Bose–Hubbard model on the triangular superlattice at filling 1

Each site of the infinite triangular superlattice (a triangular lattice with A on one of its three sublattices and B on the others) holds any number of bosons, n = b†b. An A site (1/3 of all) has 6 AB bonds, and a B site has 3 AB bonds and 3 BB bonds.
H = −Σ_AB K_ij − Σ_BB K_ij + Σ u_i, with K_ij = b_i†b_j + h.c. and u = 15n(n − 1), to which B sites add 16n.
Bound e, the lowest energy per site at mean density ⟨n⟩ = 1.

Bounds and percentage ranges are rounded outwards (lower ends down, upper ends up). Gaps and other percentages come from the printed numbers.

Anderson's bound writes H as a sum of overlapping cluster Hamiltonians h, each at least its lowest level. A chemical potential handles the density: replacing u by v = u − 18n shifts e by −18. Each h conserves N = Σ n, so small N can be diagonalized (levels at or near the minimum are rounded down, to certified floors). For the tail of large N, h is bounded by a sum of one-site floors, since ±K_ij ≤ n_i + n_j.
An AB bond, from A to B, has h = −K₁₂ + (1/6)v₁ + (1/6)v₂. On |0, 2⟩, |1, 1⟩, |2, 0⟩ it is [13/3, −√2, 0; −√2, −10/3, −√2; 0, −√2, −1]. For N = 0…3 the lowest levels are 0, −3.333, −4.1941, −2.712. For whole n the floor is 2.5n² − 6.5n ≥ 5n − 13 on A and 2.5n² − (23/6)n ≥ 5n − 23/3 on B, so h ≥ 5N − 62/3, which is at least −0.6667 from N = 4 on.
A BB bond has h = −K₁₂ + (1/6)(v₁ + v₂). On |1, 1⟩, |2, 0⟩ (symmetrized) it is [−2/3, −2; −2, 13/3]. For N = 0…2 the lowest levels are 0, −1.333, −1.3683. For whole n the floor is 2.5n² − (23/6)n ≥ 3n − 13/3 on each end, so h ≥ 3N − 26/3, which is at least 0.3333 from N = 3 on.
So e ≥ 18 + 2 × (−4.1941) − 1.3683 ≥ 8.243.

For the star of bonds around an A site, let h be 0.58u − 12.8n at the centre, plus the mean of 0.4u − 8.3n − 2.82K over its 6 AB neighbours. For N = 0…10 the lowest levels are 0, −12.905, −13.788, −14.499, −15.06, −15.472, −15.719, −15.7457, −15.107, −14.082, −12.784. For whole n the floor is 8.7n² − 24.32n ≥ 1.23n − 16.85 on the centre and n² − (134/75)n ≥ 1.23n − 61/30 on each of 6 tips, so h ≥ 1.23N − 29.05, which is at least −15.52 from N = 11 on.
For the star of bonds around a B site, let h be 0.62u − 14.5n at the centre, plus the mean of 0.21u − 5.035n − 1.59K over its 3 AB neighbours, plus the mean of 0.18u − 4.22n − 1.5K over its 3 BB neighbours. For N = 0…10 the lowest levels are 0, −4.999, −6.972, −8.744, −10.296, −11.071, −11.649, −12.0247, −12.021, −11.727, −11.139, and none is below −10.177 from there to N = 14. For whole n the floor is 9.3n² − 16.97n ≥ 1.5n − 9.17 on the centre, 1.05n² − (391/120)n ≥ 1.5n − 319/60 on each of 3 tips and 0.9n² − (277/150)n ≥ 1.5n − 232/75 on each of 3 tips, so h ≥ 1.5N − 34.4, which is at least −11.9 from N = 15 on.
The stars add up to H with u replaced by u − 22.87n, so e ≥ 22.87 + 1/3 × (−15.7457) + 2/3 × (−12.0247) ≥ 9.604.

Trial states bound e from above. The best Gutzwiller product of one-site states that was found has probabilities P(0), P(1), … ≈ 0.015, 0.769, 0.212, 0.004, <0.001, … with |⟨b⟩| = 0.73 on A, and 0.142, 0.818, 0.040, <0.001, … with |⟨b⟩| = 0.60 on B. From its unrounded amplitudes, on-site energy 12.618 and hopping −2.475 give e ≤ 10.143. Products of clusters of 2 sites, holding 1/6 of the AB bonds and 1/6 of the BB bonds, give 10.114. Those of 3 sites, holding 1/3 of the AB bonds and 1/3 of the BB bonds, give 10.077. Those of 4 sites, holding 5/12 of the AB bonds and 5/12 of the BB bonds, give 10.058.

In the table, a cluster's bonds first have equal weights within a class, each with its share of its ends. Then each u, n and bond gets its own weight. The chemical potential is optimized for every entry. Sectors up to the listed N are certified one by one, on symmetric states, which hold the lowest level by Perron–Frobenius. A star's rim is the bonds among its tips. Gaps from the reweighted bounds to 10.058 are relative to T = 2.47, the size of the hopping energy in the cluster product.
clusters | sites | N ≤ | states in the largest sector | e ≥ (equal) | e ≥ (reweighted) | gap | seconds
bonds | 2, 2 | 24 | 25 | 8.243 | 8.468 | 64% | 0.2
triangles | 3 | 7 | 20 | 8.852 | 8.852 | 49% | 0.05
two triangles on one bond | 4, 4 | 8 | 95 | 9.172 | 9.264 | 32% | 0.4
stars | 7, 7 | 14 | 2621 | 9.528 | 9.608 | 18% | 1
stars with their rims | 7, 7 | 14 | 6945 | 9.498 | 9.611 | 18% | 2

Once averaged over the lattice's symmetries, a state has the same ⟨n⟩, ⟨u⟩ and ⟨K⟩ throughout each class, and reweighting exploits that. The optimum of the equally weighted stars with their rims has these uncertified averages:
part | averages | its best share of the class's u or K
α: 1 A site of degree 6 | ⟨n⟩ = 1.16, ⟨u⟩ = 5.37 | 0.63
β: 6 B sites of degree 3 | ⟨n⟩ = 0.96, ⟨u⟩ = 16.42 | 0.32
6 AB bonds α–β | ⟨K⟩ = 0.92 | 0.53
6 BB bonds β–β | ⟨K⟩ = 0.81 | 0.17
γ: 1 B site of degree 6 | ⟨n⟩ = 0.88, ⟨u⟩ = 14.94 | 0.51
δ: 3 A sites of degree 3 | ⟨n⟩ = 1.14, ⟨u⟩ = 4.61 | 0.37
ε: 3 B sites of degree 3 | ⟨n⟩ = 0.91, ⟨u⟩ = 15.34 | 0.17
3 AB bonds γ–δ | ⟨K⟩ = 0.94 | 0.44
3 BB bonds γ–ε | ⟨K⟩ = 0.78 | 0.83
6 AB bonds δ–ε | ⟨K⟩ = 0.99 | 0.03
After reweighting, ⟨u⟩ = 5.47 on A sites, ⟨u⟩ = 15.76 on B sites, ⟨K⟩ = 0.96 on AB bonds and ⟨K⟩ = 0.81 on BB bonds. Leaving the weights of n, of u or of the bonds unoptimized gives 9.558, 9.551 or 9.546. With all weights free, also making equivalent sites agree on every P(n) up to n = 4 adds nothing visible. Thus 9.611 ≤ e ≤ 10.058, and the Gutzwiller bound is too high by 3.4% to 22% of T.

With the hopping scaled by s, using reweighted stars:
s | e ≥ | Gutzwiller e ≤ | its largest |⟨b⟩|
1/4 | 10.628 | 10.667 | 0
1/2 | 10.483 | 10.667 | 0
3/4 | 10.166 | 10.605 | 0.49
5/4 | 8.825 | 9.418 | 0.83
3/2 | 7.886 | 8.534 | 0.89
2 | 5.727 | 6.479 | 0.96
As e is concave in s, the true hopping energy at s = 1 is at least (5.727 − 10.058)/1 = −4.331 and at most (10.058 − 10.483)/0.5 = −0.85.